Electrons at fillings 1/9, 1/3 and 1/2 of bilayer graphene's N = 2 Landau level, near a stronger dielectric

Spin-polarized electrons on the infinite plane are confined to bilayer graphene's N = 2 Landau level, with ν particles per flux quantum. Lengths are in magnetic lengths ℓ, and energies in e²/ℓ. A half-space with 3 times the host's permittivity begins at distance 0.6, which gives each unit charge an image −0.5. The pair potential is v(r) = 1/r − 0.5/√(r² + 1.44), with transform v̂(k) = 2π(1 − 0.5 exp(−1.2k))/k. The level's form factor is F = 1 − (1/2)x + (1/16)x², with x = k². We bound ε, the least interaction energy per particle less the uniform mean field, in this projected model.

Bounds are rounded outwards: lower ones and their terms down, and upper ones (the trial states' energies) up. Gaps and percentages come from the printed numbers.

The guiding centres Rⱼ have a structure factor s = ⟨|Σⱼ exp(ik·Rⱼ)|²⟩/N ≥ 0, averaged over angles and without the mean density's peak. Write x = k² and [f] = ∫s f exp(−x/2) dx. A particle has on average aₘ = 2ν − 2(−1)ᵐ + [Lₘ] ≥ 0 partners of relative angular momentum m, with Laguerre's Lₘ(x). The statistics make aₘ = 0 for even m. With U = (1 − (1/2)x + (1/16)x²)² v̂/(4π), ε = ε₀ + [U]/2, where ε₀ = −½∫U exp(−x/2) dx = −0.264020, rounded down. Since s ≥ 0, any W ≤ U has [W] ≤ [U]. A certificate is a W whose moment the constraints bound from below. Interval arithmetic proves each inequality for all x > 0.

Those are the pair constraints. For three-fermion operators O, ⟨O†O + OO†⟩ ≥ 0 gives matrix conditions on the same unknowns. T2 is for a pair with odd m and a hole with angular momentum j about it, up to some m + j. Its diagonal is aₘ/4 + [ψ] ≥ 1, where ψ = 2(i!/(i + l)!) xˡ Lᵢ⁽ˡ⁾(x)² exp(−x/2), i = min(m, j) and l = |m − j|. T1 is for three particles, up to some total angular momentum, and starts with 3a₁ + a₃ ≥ 16 − 16/(3ν).

ν = 1/9.
W = 0.2126L₀ + 0.1293L₁ + 0.0804L₂ + 0.0296L₃ + 0.0259L₄ + 0.0068L₅ = 0.4846 − 0.5165x + 0.3926x²/2 − 0.2012x³/6 + 0.0599x⁴/24 − 0.0068x⁵/120 ≤ U

x | 0.5 | 1.1 | 2 | 4.9 | 7 | 12.9
U | 0.3258 | 0.1130 | 0.0201 | 0.0006 | 0.0585 | 3.389
W | 0.2714 | 0.1129 | 0.0067 | 0.0005 | 0.0260 | 3.375

So [W] = 0.3064 − 0.9692ν + 0.1293a₁ + 0.0296a₃ + 0.0068a₅, and ε ≥ −0.264020 + 0.099355 = −0.164665.

ν = 1/3.
W = 0.0907L₀ + 0.0472L₁ + 0.0304L₂ + 0.0116L₄ + 0.0009L₅ = 0.1808 − 0.1589x + 0.109x²/2 − 0.0554x³/6 + 0.0161x⁴/24 − 0.0009x⁵/120 ≤ U

x | 0.5 | 1 | 2.4 | 4 | 7.7 | 10 | 15 | 22.3
U | 0.3258 | 0.1344 | 0.0076 | 0 | 0.1296 | 0.7915 | 7.348 | 46.31
W | 0.1139 | 0.0678 | 0.0074 | −0.0097 | 0.1284 | 0.7668 | 7.163 | 45.88

So [W] = 0.1692 − 0.3616ν + 0.0472a₁ + 0.0009a₅, and ε ≥ −0.26402 + 0.02433 = −0.23969.

ν = 1/2. Use T2 for m = 1 and j = 4, with ψ = (1/12)x³(4 − x)² exp(−x/2). The optimum with pair constraints alone violates it, with a₁/4 + [ψ] = 0.529.
W = 0.137L₀ + 0.093L₁ + 0.046L₂ + 0.029L₃ + 0.022L₄ − 0.002L₆ + 0.024ψ = 0.325 − 0.348x + 0.235x²/2 − 0.077x³/6 − 0.008x⁴/24 + 0.012x⁵/120 − 0.002x⁶/720 + 0.024ψ ≤ U

x | 0.5 | 1 | 2.4 | 5 | 7 | 10 | 18.9
U | 0.3258 | 0.1344 | 0.0076 | 0.0008 | 0.0585 | 0.7915 | 22.08
W | 0.1811 | 0.0923 | 0.0069 | −0.0004 | −0.0153 | 0.1357 | 21.33

So [W] ≥ 0.01566 + 0.024(a₁/4 + [ψ] − 1) + 0.029(3a₁ + a₃ − 16/3), and ε ≥ −0.26402 + 0.00783 = −0.25619.

Upper bounds come from Hartree–Fock states. Uniform occupation gives νε₀, and each density wave adds its direct energy less its exchange. Each crystal starts as named and is iterated towards self-consistency, which changes its pattern where marked.

State | ν = 1/9 | ν = 1/3 | ν = 1/2
uniform occupation | −0.02933 | −0.0880 | −0.1320
stripes | −0.12358 (period 6.2) | −0.1915 (period 4.4) | −0.2138 (period 4.2)
triangular Wigner crystal | −0.14744 | −0.2114 | −0.2210
triangular crystal of 2-particle bubbles | −0.13976 (relaxed to a honeycomb) | −0.1849 | −0.2158
triangular crystal of 3-particle bubbles | – | −0.1515 | −0.2051
triangular crystal of 4-particle bubbles | – | −0.1185 | −0.1915

Optimized lower bounds follow, first from the pair constraints up to a given m, and last with one group of them left out.

Constraints | ν = 1/9 | ν = 1/3 | ν = 1/2 | Time
s ≥ 0 alone | −0.26402 | −0.2641 | −0.2641 | –
m ≤ 1 | −0.25407 | −0.2634 | −0.2641 | 0.05 s
m ≤ 3 | −0.20861 | −0.2527 | −0.2641 | 0.09 s
m ≤ 5 | −0.16449 | −0.2394 | −0.2641 | 0.07 s
m ≤ 7 | −0.15601 | −0.2381 | −0.2619 | 0.08 s
m ≤ 11 | −0.15169 | −0.2377 | −0.2618 | 0.1 s
m ≤ 15 | −0.15119 | −0.2373 | −0.2618 | 0.1 s
m ≤ 19 | −0.15118 | −0.2372 | −0.2618 | 0.2 s
pairs and T1 to 15 | −0.15118 | −0.2372 | −0.2501 | 0.3 s
pairs and T2 to 4 | −0.15118 | −0.2372 | −0.2613 | 0.2 s
pairs and T2 to 10 | −0.15118 | −0.2358 | −0.2472 | 0.4 s
pairs and T1 to 15 and T2 to 16 | −0.15116 | −0.2324 | −0.2459 | 1.2 s
m ≤ 19 without the statistics' zeros | −0.15119 | −0.2388 | −0.2619 | –
m ≤ 19 without aₘ ≥ 0 | −0.25994 | −0.2610 | −0.2618 | –

With gaps relative to the best trial state's gain over uniform occupation:
At ν = 1/9, −0.15116 ≤ ε ≤ −0.14744 (3.1%); T1 and T2 close 0.53% of the gap that pairs leave.
At ν = 1/3, −0.2324 ≤ ε ≤ −0.2114 (17%); T1 and T2 close 19% of the gap that pairs leave.
At ν = 1/2, −0.2459 ≤ ε ≤ −0.2210 (28%); T1 and T2 close 39% of the gap that pairs leave.

The first amplitudes at the relaxations' optima are uncertified, and 0 means under 0.0005.

m | 1 | 3 | 5 | 7
pseudopotential Vₘ | 0.298 | 0.170 | 0.126 | 0.101
ν = 1/9: aₘ with pair constraints | 0 | 0 | 0 | 0
with T1 and T2 | 0 | 0 | 0 | 0
in the best trial state | 0 | 0.0007 | 0.01 | 0.06
ν = 1/3: aₘ with pair constraints | 0 | 1.36 | 1.23 | 4.67
with T1 and T2 | 0 | 1.62 | 1.89 | 1.16
in the best trial state | 0.28 | 1.40 | 2.08 | 1.52
ν = 1/2: aₘ with pair constraints | 0.17 | 4.70 | 1.36 | 0
with T1 and T2 | 0.71 | 3.19 | 2.03 | 1.30
in the best trial state | 1.17 | 2.57 | 1.99 | 1.50